A Lovász matrix for seven Pauli strings on five qubits

Each site has a spin ½ with Pauli matrices X, Y, Z, and a string is a product of these. Enclose the lowest eigenvalue E₀ of
  (a) H = −Y₁X₃ + 2Y₁Y₅ − Z₂Z₄ − Z₃Z₄ − X₁Y₂Z₄ − 2Z₁X₃Z₄ − 2X₂X₄X₅
  (b) H = Y₁X₃ + Y₁Y₅ − Z₂Z₄ − Z₃Z₄ − X₁Y₂Z₄ + Z₁X₃Z₄ + X₂X₄X₅

Bounds are rounded outwards (lower ones down, upper ones up). Percentages come from the rounded numbers as printed.

(a) These terms anticommute:
  Y₁X₃ with Z₃Z₄, X₁Y₂Z₄, Z₁X₃Z₄
  Y₁Y₅ with X₁Y₂Z₄, Z₁X₃Z₄, X₂X₄X₅
  Z₂Z₄ with X₁Y₂Z₄
  Z₃Z₄ with Z₁X₃Z₄, X₂X₄X₅
  X₁Y₂Z₄ with Z₁X₃Z₄
  Z₁X₃Z₄ with X₂X₄X₅
On any set of mutually anticommuting strings P, Σ⟨P⟩² ≤ 1, because the operator Σ⟨P⟩P has the mean Σ⟨P⟩² and squares to that same number. These inequalities can be added with weights. The weighted sets
  1 × {Z₂Z₄, X₁Y₂Z₄}
  1 × {Y₁X₃, Z₃Z₄, Z₁X₃Z₄}
  2 × {Y₁Y₅, Z₁X₃Z₄, X₂X₄X₅}
add up to ⟨Y₁X₃⟩² + 2⟨Y₁Y₅⟩² + ⟨Z₂Z₄⟩² + ⟨Z₃Z₄⟩² + ⟨X₁Y₂Z₄⟩² + 3⟨Z₁X₃Z₄⟩² + 2⟨X₂X₄X₅⟩² ≤ 4. By Cauchy–Schwarz, with each squared coupling divided by its coefficient in that sum,
  ⟨H⟩² ≤ 4·(1 + 4/2 + 1 + 1 + 1 + 4/3 + 4/2) = 112/3,
so E₀ ≥ −4√21/3 ≥ −6.1102.

The strings Y₁X₃, Z₃Z₄, X₂X₄X₅, Y₁Y₅, X₁Y₂Z₄ form an odd cycle in which only neighbours anticommute, so such sets need not be optimal. Write H = Σ hₖPₖ, in the order of H's terms. For a real symmetric N ⪰ 0, the operator Σ NₖₗPₖPₗ is a sum of squares, and the entries of anticommuting pairs drop out of it. With Nₖₗ = −5hₖhₗ for commuting pairs, take N =
  [15, 10, −5, 9, 2, 2, −10]
  [10, 20, 10, 10, 4, −5, −13]
  [−5, 10, 22, −5, 9, −10, −10]
  [9, 10, −5, 13, −5, 2, −1]
  [2, 4, 9, −5, 9, −4, −10]
  [2, −5, −10, 2, −4, 5, 5]
  [−10, −13, −10, −1, −10, 5, 18]
It is positive semidefinite, since
  xᵀNx = (1/5)(2x₁ − 5x₂ − 10x₃ + 2x₄ − 4x₅ + 5x₆ + 5x₇)² + (1/2)(−x₁ + 2x₃ − x₄ + x₅)² + (1/15)(12x₁ + 15x₂ + 12x₄ − 8x₇)² + (1/210)(−19x₁ + 21x₄ − 29x₅ + 34x₇)² + (1/1050)(50x₁ + 31x₅ − 53x₇)² + (1/950)(19x₅ + 13x₇)² + (107/285)x₇².
All cross terms cancel in 5H² + Σ NₖₗPₖPₗ = 5·16 + 102. So H² ≤ 182/5 and E₀ ≥ −6.0333.

For an upper bound, start from the uniform mixture with Y₁X₃ = Z₂Z₄ = 1, Y₁Y₅ = −1. With c = cos θ and s = sin θ, U = exp(iθG/2) has U†PU = cP + i·sPG if P anticommutes with G. Apply U in turn for
  G = Y₁X₂X₄Z₅, c₁ = 21/29, s₁ = −20/29
  G = X₁Z₄, c₂ = 15/17, s₂ = −8/17
  G = Y₁Y₃Z₄, c₃ = 12/13, s₃ = 5/13
  G = X₁X₂, c₄ = 24/25, s₄ = 7/25
Only products of the fixed strings have nonzero means in the starting state, so ⟨Y₁X₃⟩ = c₂c₃c₄ = 864/1105, ⟨Y₁Y₅⟩ = −c₁c₂c₄ = −1512/2465, ⟨Z₂Z₄⟩ = c₄ = 24/25, ⟨Z₃Z₄⟩ = c₂s₃ = 75/221, ⟨X₁Y₂Z₄⟩ = s₄ = 7/25, ⟨Z₁X₃Z₄⟩ = −s₂c₄ = 192/425, ⟨X₂X₄X₅⟩ = −s₁c₂c₃ = 3600/6409. This gives ⟨H⟩ = −864/1105 + 2·(−1512/2465) − 24/25 − 75/221 − 7/25 − 2·(192/425) − 2·(3600/6409) ≤ −5.6149.

Hence −6.0333 ≤ E₀ ≤ −5.6149, a gap of 7.5% of the trial energy's depth below the spectrum's mean (at 0). Numerically (uncertified) E₀ ≈ −5.7262, so the lower bound has 73% of the slack.

(b) The weighted sets
  1 × {Z₂Z₄, X₁Y₂Z₄}
  1 × {Y₁X₃, Z₃Z₄, Z₁X₃Z₄}
  1 × {Y₁Y₅, Z₁X₃Z₄, X₂X₄X₅}
add up to ⟨Y₁X₃⟩² + ⟨Y₁Y₅⟩² + ⟨Z₂Z₄⟩² + ⟨Z₃Z₄⟩² + ⟨X₁Y₂Z₄⟩² + 2⟨Z₁X₃Z₄⟩² + ⟨X₂X₄X₅⟩² ≤ 3. By Cauchy–Schwarz,
  ⟨H⟩² ≤ 3·(1 + 1 + 1 + 1 + 1 + 1/2 + 1) = 39/2,
so E₀ ≥ −√78/2 ≥ −4.4159.

With Nₖₗ = −4hₖhₗ for commuting pairs, take N =
  [8, −4, 4, −5, 1, 1, −4]
  [−4, 8, 4, 4, 0, 2, 5]
  [4, 4, 11, −4, 4, 4, 4]
  [−5, 4, −4, 7, −4, −1, 0]
  [1, 0, 4, −4, 5, 1, 4]
  [1, 2, 4, −1, 1, 2, 2]
  [−4, 5, 4, 0, 4, 2, 8]
It is positive semidefinite, since
  xᵀNx = (1/5)(x₁ + 4x₃ − 4x₄ + 5x₅ + x₆ + 4x₇)² + (1/8)(−4x₁ + 8x₂ + 4x₃ + 4x₄ + 2x₆ + 5x₇)² + (1/180)(−22x₁ − 28x₃ + 18x₄ − 12x₆ + 7x₇)² + (1/72)(4x₁ + 4x₃ + 6x₆ + 5x₇)² + (1/99)(14x₁ + 11x₃ − 8x₇)² + (1/198)(−13x₁ + 9x₇)² + (1/18)x₁².
All cross terms cancel in 4H² + Σ NₖₗPₖPₗ = 4·7 + 49. So H² ≤ 77/4 and E₀ ≥ −√77/2 ≥ −4.3875.

For an upper bound, start from the uniform mixture with Y₁X₃ = Y₁Y₅ = −1, Z₂Z₄ = 1. Apply U in turn for
  G = Y₁Y₃Z₄, c₁ = 21/29, s₁ = −20/29
  G = Y₁X₂X₄Z₅, c₂ = 15/17, s₂ = 8/17
  G = X₁X₂, c₃ = 12/13, s₃ = 5/13
  G = X₁X₃Z₄Y₅, c₄ = 12/13, s₄ = −5/13
Then ⟨Y₁X₃⟩ = −c₁c₃c₄ = −3024/4901, ⟨Y₁Y₅⟩ = −c₂c₃c₄ = −2160/2873, ⟨Z₂Z₄⟩ = c₃ = 12/13, ⟨Z₃Z₄⟩ = −s₁c₂c₄ = 3600/6409, ⟨X₁Y₂Z₄⟩ = s₃ = 5/13, ⟨Z₁X₃Z₄⟩ = c₂c₃s₄ = −900/2873, ⟨X₂X₄X₅⟩ = −s₂ = −8/17. This gives ⟨H⟩ = −3024/4901 − 2160/2873 − 12/13 − 3600/6409 − 5/13 − 900/2873 − 8/17 ≤ −4.0220.

Hence −4.3875 ≤ E₀ ≤ −4.0220, a gap of 9.1% of the trial energy's depth below the spectrum's mean (at 0). Numerically E₀ ≈ −4.1001, so the lower bound has 79% of the slack.